The ⁵H terms of f⁸ with a reversed quadrupole force: a test of Hund's first rule by pair counting

Eight electrons occupy the 14 states of one l = 3 shell, without spin–orbit coupling. They interact with the Slater–Condon parameters F₂ = −20, F₄ = 9 and F₆ = 1 (F₂ = F²/225, F₄ = F⁴/1089, F₆ = F⁶/7361.64, and F⁰ is dropped). Bound E, the lowest of the two ⁵H terms, and compare it with the term that Hund's rules pick.

Bounds are rounded outwards (lower ones down, upper ones up). Gaps and percentages come from the printed numbers.

H = Σ V_λ n_λ, where n_λ counts the pairs of orbital angular momentum λ, and the V_λ for λ = 0, 1, … are
¹S: 60 F₂ + 198 F₄ + 1716 F₆ = 2298
³P: 45 F₂ + 33 F₄ − 1287 F₆ = −1890
¹D: 19 F₂ − 99 F₄ + 715 F₆ = −556
³F: −10 F₂ − 33 F₄ − 286 F₆ = −383
¹G: −30 F₂ + 97 F₄ + 78 F₆ = 1551
³H: −25 F₂ − 51 F₄ − 13 F₆ = 28
¹I: 25 F₂ + 9 F₄ + F₆ = −418
Hund's term ⁷F occurs once and contains the determinant with m = 3, …, −3 up and m = 3 down. That has n₀ = 1/7, n₁ = 24/7, n₂ = 5/7, n₃ = 8, n₄ = 9/7, n₅ = 88/7 and n₆ = 13/7, so E(⁷F) = −8043.

Minimizing ⟨H⟩ over mean n_λ ≥ 0, under conditions that every state obeys, bounds E from below. Of the 28 pairs, spin 2 makes Y = n₁ + n₃ + n₅ = S(S + 1)/2 + 3·8·6/8 = 21 triplets. L = 5 fixes X = 2 n₁ + 6 n₂ + 12 n₃ + 20 n₄ + 30 n₅ + 42 n₆ at 30 + 8·6·12 = 606. So E ≥ −24121, at n₁ = 159/14, n₅ = 135/14 and n₆ = 7. The squares of the charge and spin multipoles of rank k ≤ 6 can't be negative: G_k = 8 + 2 Σ R_k n_λ ≥ 0 and G′_k = 24 + 2 (Σ_(λ odd) − 3 Σ_(λ even)) R_k n_λ ≥ 0, with the 6j symbol R_k = 7(−1)^λ{3 3 λ; 3 3 k}. The six holes form pairs too. In a channel of w = 2λ + 1 (singlet) or 3(2λ + 1) (triplet) states, reordering the operators counts h_λ = n_λ + w(1 − 2·8/14) ≥ 0 of them, so n₀ ≥ 1/7, n₁ ≥ 9/7, n₂ ≥ 5/7, n₃ ≥ 3, n₄ ≥ 9/7, n₅ ≥ 33/7 and n₆ ≥ 13/7. With v particles unpaired (the seniority), the quasi-spin Casimir gives n₀ = (8 − v)(8 − v)/28. Only v = 6 occurs here, so n₀ = 1/7.

Each step imposes the violated condition that raises the bound most. Only the closest runners-up are named, and bounds come from the unrounded minima.
1. G₆ = 8 + (1716 n₀ − 1287 n₁ + 715 n₂ − 286 n₃ + 78 n₄ − 13 n₅ + n₆)/858 is −9.17 there. Imposing G₆ ≥ 0 gives E ≥ −16331, at n₁ ≈ 7.05, n₂ ≈ 3.35, n₅ ≈ 13.95 and n₆ ≈ 3.65. In its place, G′₁ (which was −24) would give −19562, n₄ ≥ 9/7 would give −19652 and G₃ (which was −11) would give −19737.
2. Imposing n₄ ≥ 9/7 gives E ≥ −13234, at n₁ ≈ 6.80, n₂ ≈ 2.76, n₄ = 9/7, n₅ ≈ 14.20 and n₆ ≈ 2.96. In its place, G₃ (which was −11) would give −14829, n₃ ≥ 3 would give −15486 and G′₃ (which was −4.0) would give −15768.
3. G₃ = 8 − (6 n₀ + 3 n₁ − n₂ − 3 n₃ − n₄ + 3 n₅ − n₆)/3 is −10.7 there. Imposing G₃ ≥ 0 gives E ≥ −11732, at n₁ ≈ 4.97, n₂ ≈ 1.52, n₃ = 16/3, n₄ = 9/7, n₅ ≈ 10.70 and n₆ ≈ 4.20. In its place, n₃ ≥ 3 would give −12389.
4. Imposing n₀ ≥ 1/7 gives E ≥ −11399, at n₀ = 1/7, n₁ ≈ 4.98, n₂ ≈ 1.26, n₃ = 11/2, n₄ = 9/7, n₅ ≈ 10.52 and n₆ ≈ 4.31.
Now all 19 hold. The linear program's multipliers give a certificate, in which no term after the first is negative in this sector. Using Σ n_λ = 28,
H = −558507/49 + (41613/49) G₆ + 2409 h₄ + (1971/14) G₃ + (4665/2) h₀ + (6504/7) (Y − 21) + (657/28) (X − 606) ≥ −558507/49.

The best ⁵H vector in 6 determinants, with n_λ ≈ 0.14, 3.04, 1.63, 7.15, 1.79, 10.81, 3.44, gives E ≤ −7426. Its excess of 3973 over −11399 comes from the certificate's terms (multiplier times value in the unrounded state), led by (41613/49)·2.70 for G₆ (57.7%), 2409·0.505 for h₄ (30.6%) and (1971/14)·3.29 for G₃ (11.7%). The linear program (3 ms) leaves a gap of 644% of 617, that vector's distance to ⁷F. For O cubic in the fermion operators, O†O + OO† ≥ 0 has no three-body part. These T1 and T2 conditions (0.1 s) raise the bound to −9703 (gap 369%).
So −1660 ≤ E − E(⁷F) ≤ 617, with the lower bound from the run with T1 and T2, whose own certificate isn't printed. That leaves their order unproved.

Lower and upper bounds on the lowest term of each of these types, measured from ⁷F:
term | how many | linear program | + T1, T2 | at most
⁵S | 1 | −3060 | −1974 | 2682
⁵P | 1 | −4013 | −3016 | 1286
⁵D | 3 | −3919 | −2964 | −1080
⁵F | 2 | −3778 | −2752 | 1350
⁵G | 3 | −3590 | −2278 | −776
⁵H | 2 | −3356 | −1660 | 617
⁵I | 2 | −3074 | −908 | 1775
⁵K | 1 | −2587 | −25 | 1508
⁵L | 1 | −1749 | 992 | 2940